Quantum free energy of a tilted sextic well at T = 1/2

With ħ and Boltzmann's constant 1, H = p²/2 + V on the whole line, and V = (1/4)x⁶ + x² + (1/2)x. Bound F = −T ln Z, where Z = tr e^(−H/T).

Bounds are rounded outwards (lower ones down, upper ones up), and the gaps between them come from the printed numbers, unless stated otherwise.

Take a Gaussian state centred at −2/15 with variances 4/15 in x and 1 in p. By Wick, ⟨x⁶⟩ ≈ 0.3426 and ⟨x²⟩ ≈ 0.2844, so ⟨H⟩ ≈ 0.5000 + 0.0857 + 0.2844 − 0.0667 ≈ 0.8034. The variances' product is (n + ½)² = 4/15, and that Bose occupation n gives the entropy S = (n + 1)ln(n + 1) − n ln n ≈ 0.0839. Any state has ⟨H⟩ − TS ≥ F (Gibbs–Bogoliubov), so F ≤ 0.7615.

Oscillator states |n⟩ of frequency 2 about −1/6 have ⟨H⟩ ≈ 0.0781250n³ + 0.156250n² + 1.69676n + 0.773298, whose lowest values are 0.773, 2.704, 5.417, 9.379, 15.060. By Peierls's inequality their Boltzmann factors sum to at most Z, so all those with n ≤ 39 together give F ≤ 0.7629.

From below, V = (19/16)x² + (1/2)x − 1/16 + P with P = ((1/4)x² + 1/4)(x² − 1/2)² ≥ 0. Dropping P lowers every level, and leaves a harmonic well with floor −35/304 at −4/19 and ω² = 19/8. The floor plus T ln(2 sinh(ω/2T)), about −0.11513 + 0.74708, gives F ≥ 0.6319.

Golden–Thompson, tr e^(A+B) ≤ tr e^A e^B, puts F above its classical value: Z ≤ √(T/2π) ∫e^(−V/T). The first factor is 0.282095, and interval arithmetic puts the integral at most 1.30617, so F ≥ 0.4992. Keeping ω²(x + 1/5)²/2 with the kinetic energy, for ω = 9/5, Mehler's kernel gives Z ≤ √(ω/(2π sinh(ω/T))) ∫exp((κ(x + 1/5)² − V)/T) with κ = ω²/2 − Tω tanh(ω/2T) ≈ 0.7679. The first factor is 0.12517, and with κ unrounded the integral is at most 1.9151, so F ≥ 0.7141.

Jensen's inequality for paths about their centroid (Feynman–Hibbs) smears V with variance 1/(12T) = 1/6 into (1/4)x⁶ + (5/8)x⁴ + (21/16)x² + (1/2)x + 53/288. The same formula then bounds Z from below, with an integral of at least 0.7300, so F ≤ 0.7902. Binding paths to their centroid with frequency ω = 2 (Feynman–Kleinert) cuts the variance to v = (T/ω²)(u coth u − 1) ≈ 0.13433, where u = ω/2T, and adds T ln(sinh u/u) − ω²v/2 ≈ 0.0290. The potential is then about 0.25x⁶ + 0.5037x⁴ + 1.203x² + 0.5x + 0.1724. Unrounded, it gives an integral of at least 0.7839, so F ≤ 0.7545.

Another split, picked for its gap in a larger basis, is V = (37/12)x² + (1/2)x − 125/54 + P with P = ((1/4)x² + 5/6)(x² − 5/3)². Now keep P, and let Π project on the harmonic well's lowest states. The levels of ΠHΠ bound F from above. Replacing P by the smaller PΠ(ΠPΠ)⁻¹ΠP (Bazley–Fox) bounds it from below, and changes only finitely many harmonic levels, so the rest sum exactly. Gaps are relative to the estimated mean energy above V's minimum, Δ ≈ 0.869.
states | F ≥ | F ≤ | gap/Δ | time
2 | 0.732 | 0.803 | 8.2% | <0.01 s
4 | 0.7446 | 0.7511 | 0.75% | <0.01 s
6 | 0.7465 | 0.7477 | 0.14% | <0.01 s
8 | 0.74658 | 0.74689 | 0.036% | <0.01 s
12 | 0.746651 | 0.746668 | 0.0020% | <0.01 s
16 | 0.7466540 | 0.7466548 | 9.2×10⁻⁵% | <0.01 s
With 8 states the first levels lie in [0.7593, 0.7596], [2.593, 2.596], [4.844, 4.853], [7.49, 7.55], [10.49, 10.65]. With the first split, 12 states would leave an unrounded gap of 0.014% of Δ.

These are the bounds on F over a range of temperatures, with each simple method's parameters chosen anew.
T | harmonic: F ≥ | classical: F ≥ | Mehler: F ≥ | 16 states | Gaussian: F ≤ | Peierls: F ≤ | Hibbs: F ≤ | Kleinert: F ≤
2 | −0.546 | −0.267 | −0.180 | [−0.146, −0.145] | −0.045 | −0.080 | −0.142 | −0.143
1 | 0.414 | 0.430 | 0.565 | [0.595, 0.596] | 0.630 | 0.626 | 0.607 | 0.601
1/2 | 0.631 | 0.499 | 0.714 | [0.746, 0.747] | 0.762 | 0.763 | 0.791 | 0.755
1/4 | 0.659 | 0.382 | 0.717 | [0.759, 0.760] | 0.773 | 0.773 | 0.993 | 0.771
1/8 | 0.659 | 0.244 | 0.708 | [0.759, 0.760] | 0.773 | 0.772 | 2.184 | 0.772